Contact wells on a network of wires

(a) A network has the vertices A, B, C, D, E, wires of lengths AB = 1, BC = 1, BD = 1 and BE = 1, and two infinite leads at B, one infinite lead at C and one infinite lead at E. A continuous ψ on it has the energy ∫ψ′² − Σgᵢψ(i)², with g = (1, 1/2, 1/2, 1, 1) at the vertices. Enclose the lowest energy E₀.
(b) As in (a), with g = (1, 1/2, 1/2, 3/2, 1).
(c) As in (a), with g = (1, 1/2, 1/2, 2, 1).

Bounds are rounded outwards (lower ones down, upper ones up). Gaps and percentages come from the rounded numbers as printed.

(a) At fixed values v on the wells, the least ∫(ψ′² + κ²ψ²) is κv·Mv. A stretch of length L adds coth κL to M's diagonal at both ends and −1/sinh κL between them, and a half-line adds 1. So E₀ ≥ −κ² exactly when κM − diag g ≥ 0, and as no off-diagonal entry is positive it is enough that κ(Mv)ᵢ ≥ gᵢvᵢ for one positive v. Rational e^κ makes M rational.

κ = ln 5 gives (coth, 1/sinh) = (13/12, 5/12) for L = 1. With v = (1, 1, 1, 1, 1),
  (2/3) ln 5 ≥ 1, as (Mv)₁ = 13/12 − 5/12 = 2/3
  (14/3) ln 5 ≥ 1/2, as (Mv)₂ = −5/12 + 19/3 − 5/12 − 5/12 − 5/12 = 14/3
  (5/3) ln 5 ≥ 1/2, as (Mv)₃ = −5/12 + 25/12 = 5/3
  (2/3) ln 5 ≥ 1, as (Mv)₄ = −5/12 + 13/12 = 2/3
  (5/3) ln 5 ≥ 1, as (Mv)₅ = −5/12 + 25/12 = 5/3
so E₀ ≥ −ln²5 > −2.591.

κ = ln(8/3) gives (coth, 1/sinh) = (73/55, 48/55) for L = 1. With v = (6, 2, 1, 6, 2),
  (342/55) ln(8/3) ≥ 6, as (Mv)₁ = 438/55 − 96/55 = 342/55
  (84/55) ln(8/3) ≥ 1, as (Mv)₂ = −288/55 + 804/55 − 48/55 − 288/55 − 96/55 = 84/55
  (32/55) ln(8/3) ≥ 1/2, as (Mv)₃ = −96/55 + 128/55 = 32/55
  (342/55) ln(8/3) ≥ 6, as (Mv)₄ = −96/55 + 438/55 = 342/55
  (32/11) ln(8/3) ≥ 2, as (Mv)₅ = −96/55 + 256/55 = 32/11
so E₀ ≥ −ln²(8/3) > −0.963.

κ = ln(5/2) gives (coth, 1/sinh) = (29/21, 20/21) for L = 1. Then v = (5, 2, 1, 5, 1) has Mv = (5, 76/21, 10/21, 5, 10/21), and κv·Mv = (25 + 152/21 + 10/21 + 25 + 10/21) ln(5/2) < 25 + 2 + 1/2 + 25 + 1 = Σgv². So E₀ ≤ −ln²(5/2) < −0.839.

So −0.963 ≤ E₀ ≤ −0.839, a gap of 14% of |E₀|. Numerically (uncertified) E₀ ≈ −0.8791. On the same scale the lower bounds −2.591 and −0.963 miss it by 195% and 9.5%, and the upper by 4.6%.

(b) κ = ln 8 gives (coth, 1/sinh) = (65/63, 16/63) for L = 1. With v = (1, 1, 1, 1, 1),
  (7/9) ln 8 ≥ 1, as (Mv)₁ = 65/63 − 16/63 = 7/9
  (46/9) ln 8 ≥ 1/2, as (Mv)₂ = −16/63 + 386/63 − 16/63 − 16/63 − 16/63 = 46/9
  (16/9) ln 8 ≥ 1/2, as (Mv)₃ = −16/63 + 128/63 = 16/9
  (7/9) ln 8 ≥ 3/2, as (Mv)₄ = −16/63 + 65/63 = 7/9
  (16/9) ln 8 ≥ 1, as (Mv)₅ = −16/63 + 128/63 = 16/9
so E₀ ≥ −ln²8 > −4.33.

κ = ln(9/2) gives (coth, 1/sinh) = (85/77, 36/77) for L = 1. With v = (2, 1, 1, 9, 1),
  (134/77) ln(9/2) ≥ 2, as (Mv)₁ = 170/77 − 36/77 = 134/77
  (26/77) ln(9/2) ≥ 1/2, as (Mv)₂ = −72/77 + 494/77 − 36/77 − 324/77 − 36/77 = 26/77
  (18/11) ln(9/2) ≥ 1/2, as (Mv)₃ = −36/77 + 162/77 = 18/11
  (729/77) ln(9/2) ≥ 27/2, as (Mv)₄ = −36/77 + 765/77 = 729/77
  (18/11) ln(9/2) ≥ 1, as (Mv)₅ = −36/77 + 162/77 = 18/11
so E₀ ≥ −ln²(9/2) > −2.27.

κ = ln 4 gives (coth, 1/sinh) = (17/15, 8/15) for L = 1. Then v = (1, 1, 0, 10, 0) has Mv = (3/5, 2/3, −8/15, 54/5, −8/15), and κv·Mv = (3/5 + 2/3 + 108) ln 4 < 1 + 1/2 + 150 = Σgv². So E₀ ≤ −ln²4 < −1.92.

So −2.27 ≤ E₀ ≤ −1.92, a gap of 18% of |E₀|. Numerically (uncertified) E₀ ≈ −1.940. On the same scale the lower bounds −4.33 and −2.27 miss it by 123% and 17%, and the upper by 1.0%.

(c) κ = ln 12 gives (coth, 1/sinh) = (145/143, 24/143) for L = 1. With v = (1, 1, 1, 1, 1),
  (11/13) ln 12 ≥ 1, as (Mv)₁ = 145/143 − 24/143 = 11/13
  (70/13) ln 12 ≥ 1/2, as (Mv)₂ = −24/143 + 866/143 − 24/143 − 24/143 − 24/143 = 70/13
  (24/13) ln 12 ≥ 1/2, as (Mv)₃ = −24/143 + 288/143 = 24/13
  (11/13) ln 12 ≥ 2, as (Mv)₄ = −24/143 + 145/143 = 11/13
  (24/13) ln 12 ≥ 1, as (Mv)₅ = −24/143 + 288/143 = 24/13
so E₀ ≥ −ln²12 > −6.175.

κ = ln 8 gives (coth, 1/sinh) = (65/63, 16/63) for L = 1. With v = (1, 1, 1, 4, 1),
  (7/9) ln 8 ≥ 1, as (Mv)₁ = 65/63 − 16/63 = 7/9
  (274/63) ln 8 ≥ 1/2, as (Mv)₂ = −16/63 + 386/63 − 16/63 − 64/63 − 16/63 = 274/63
  (16/9) ln 8 ≥ 1/2, as (Mv)₃ = −16/63 + 128/63 = 16/9
  (244/63) ln 8 ≥ 8, as (Mv)₄ = −16/63 + 260/63 = 244/63
  (16/9) ln 8 ≥ 1, as (Mv)₅ = −16/63 + 128/63 = 16/9
so E₀ ≥ −ln²8 > −4.325.

κ = ln 7 gives (coth, 1/sinh) = (25/24, 7/24) for L = 1. Then v = (1, 1, 0, 18, 0) has Mv = (3/4, 5/8, −7/24, 443/24, −7/24), and κv·Mv = (3/4 + 5/8 + 1329/4) ln 7 < 1 + 1/2 + 648 = Σgv². So E₀ ≤ −ln²7 < −3.786.

So −4.325 ≤ E₀ ≤ −3.786, a gap of 14% of |E₀|. Numerically (uncertified) E₀ ≈ −3.7964. On the same scale the lower bounds −6.175 and −4.325 miss it by 63% and 14%, and the upper by 0.27%.